Entropy of a five-state model with exclusions on the square lattice

Each site of the infinite square lattice is in one of the states a, b, c, d, e. Nearest neighbours must form one of the pairs aa, ab, bc, bd, be, cd, ce, in either order. All allowed configurations have weight 1. Bound κ = lim Z^(1/N), where Z sums these weights on a rectangle of N sites with free boundaries. The entropy per site is ln κ.

Bounds are rounded outwards (lower ones down, upper ones up), and the gaps between them come from the printed numbers.

Let λₙ and μₙ be the growth factors of Z per row on an open strip and on a cylinder, with rows of n sites. Building Z column by column instead uses a matrix S that is symmetric, because the weights are mirror symmetric. Rayleigh's principle for S, with half of a strip as trial vector, gives κ^(n−m) ≥ λₙ/λₘ for odd m < n, and tr Sⁿ gives κⁿ ≤ μₙ for even n (Calkin–Wilf).

Each growth factor is the top eigenvalue of a transfer matrix T. Rows equivalent under spatial symmetry or exchanging d with e form one class, as do those joined by a slash, which continue alike. Entry (i, j) sums the weights of all rows of class j that can follow one of class i. Rows that are forbidden, or that nothing can follow, are left out.

Strip of 1, on a, b, c, d: T = [1 1 0 0; 1 0 1 2; 0 1 0 2; 0 1 1 0] has the characteristic factor x⁴ − x³ − 6x² + x + 6, so λ₁ ≈ 2.7580.
Strip of 2, on aa, ab, bc/bd, cd: T = [1 2 0 0; 1 1 3 0; 0 1 3 2; 0 0 3 2] has the characteristic factor x⁴ − 7x³ + 6x² + 14x − 6, so λ₂ ≈ 5.4729. Closing it changes nothing, so μ₂ = λ₂.
Strip of 3, on aaa, aab, aba, abc, abd, bab, bcb, bcd, bdb, bdc, cbc, cbd, cdc, dbd/dbe, dcd/dce: T = [1 2 1 0 0 1 0 0 0 0 0 0 0 0 0; 1 1 1 1 2 0 0 0 0 0 0 0 0 0 0; 1 2 0 0 0 1 1 0 2 0 0 0 0 0 0; 0 1 0 0 0 1 1 2 2 0 0 0 0 0 0; 0 1 0 0 0 1 1 0 2 2 0 0 0 0 0; 1 0 1 2 4 0 0 0 0 0 1 4 0 4 0; 0 0 1 2 4 0 0 0 0 0 1 4 2 4 0; 0 0 0 1 0 0 0 0 0 2 1 2 2 0 0; 0 0 1 2 4 0 0 0 0 0 1 4 0 4 4; 0 0 0 0 2 0 0 2 0 0 0 2 0 4 4; 0 0 0 0 0 1 1 4 2 0 0 0 0 0 4; 0 0 0 0 0 1 1 2 2 2 0 0 0 0 0; 0 0 0 0 0 0 1 4 0 0 0 0 0 4 4; 0 0 0 0 0 1 1 0 2 4 0 0 2 0 0; 0 0 0 0 0 0 0 0 2 4 1 0 2 0 0] maps (4, 5, 10, 11, 13, 21, 24, 12, 27, 20, 19, 14, 19, 19, 17) to (45, 56, 113, 128, 144, 239, 273, 136, 303, 222, 215, 163, 216, 217, 191), so 144/13 ≤ λ₃ ≤ 163/14. Numerically, λ₃ ≈ 11.304.
Cylinder of 3, on aaa, aab, bcd: T = [1 3 0; 1 2 0; 0 0 4], so μ₃ = 4.
Cylinder of 4, on aaaa, aaab, abab, abcb, abdb, bcbc, bcbd, bcdc, bdbd/bdbe, bdcd/bdce, cdcd/cdce: T = [1 4 2 0 0 0 0 0 0 0 0; 1 3 1 1 2 0 0 0 0 0 0; 1 2 1 2 4 1 4 0 4 0 0; 0 1 1 2 4 1 4 2 4 0 0; 0 1 1 2 4 1 4 0 4 4 0; 0 0 1 2 4 1 4 4 4 0 4; 0 0 1 2 4 1 4 2 4 4 0; 0 0 0 1 0 1 2 4 0 4 4; 0 0 1 2 4 1 4 0 4 8 4; 0 0 0 0 2 0 2 2 4 8 4; 0 0 0 0 0 1 0 4 4 8 4] maps (4, 7, 28, 30, 34, 38, 36, 24, 47, 37, 35) to (88, 151, 612, 649, 749, 830, 790, 524, 1030, 812, 758), so 151/7 ≤ μ₄ ≤ 749/34. Numerically, μ₄ ≈ 21.888.

Each eigenvalue lies between a Rayleigh quotient and the largest ratio (Tv)ᵢ/vᵢ of a positive vector (Collatz–Wielandt), and what follows uses those enclosures unrounded, or the exact values. The table takes the best m, and gives the least gap so far in ln κ over the entropy, Δ ≈ 0.759 per site. The time at n = 5 includes finding μ₅.
n | m | κ ≥ | κ ≤ | gap/Δ | time
2 | 1 | 1.9843 | 2.3395 | 22% | <0.01 s
3 | 1 | 2.0244 | – | 19% | <0.01 s
4 | 3 | 2.0970 | 2.1630 | 4.1% | 0.02 s
5 | 3 | 2.1053 | – | 3.6% | 0.1 s
6 | 5 | 2.1234 | 2.1425 | 1.2% | 0.6 s
7 | 5 | 2.1263 | – | 1.0% | 0.8 s
8 | 7 | 2.1328 | 2.1388 | 0.37% | 20 s

Parity matters here: μ₃^(1/3) = 1.587 is below κ. The trial vector may also weight the states a, b, c, d, e along each side of the strip: (1, 50, 1, 1, 1) lifts √(λ₃/λ₁) from 2.0244 to 2.0373, and (0, 7, 1, 7, 7) lifts √(λ₅/λ₃) from 2.1053 to 2.1277.

Altogether 0.7574 ≤ ln κ ≤ 0.7603. With activities exp(∓0.2) for state a, μ₈ gives κ ≤ 2.1209 and κ ≤ 2.1667. By convexity, with κ ≥ 2.1328, its share ρ of the sites obeys 0.027 ≤ ρ ≤ 0.079.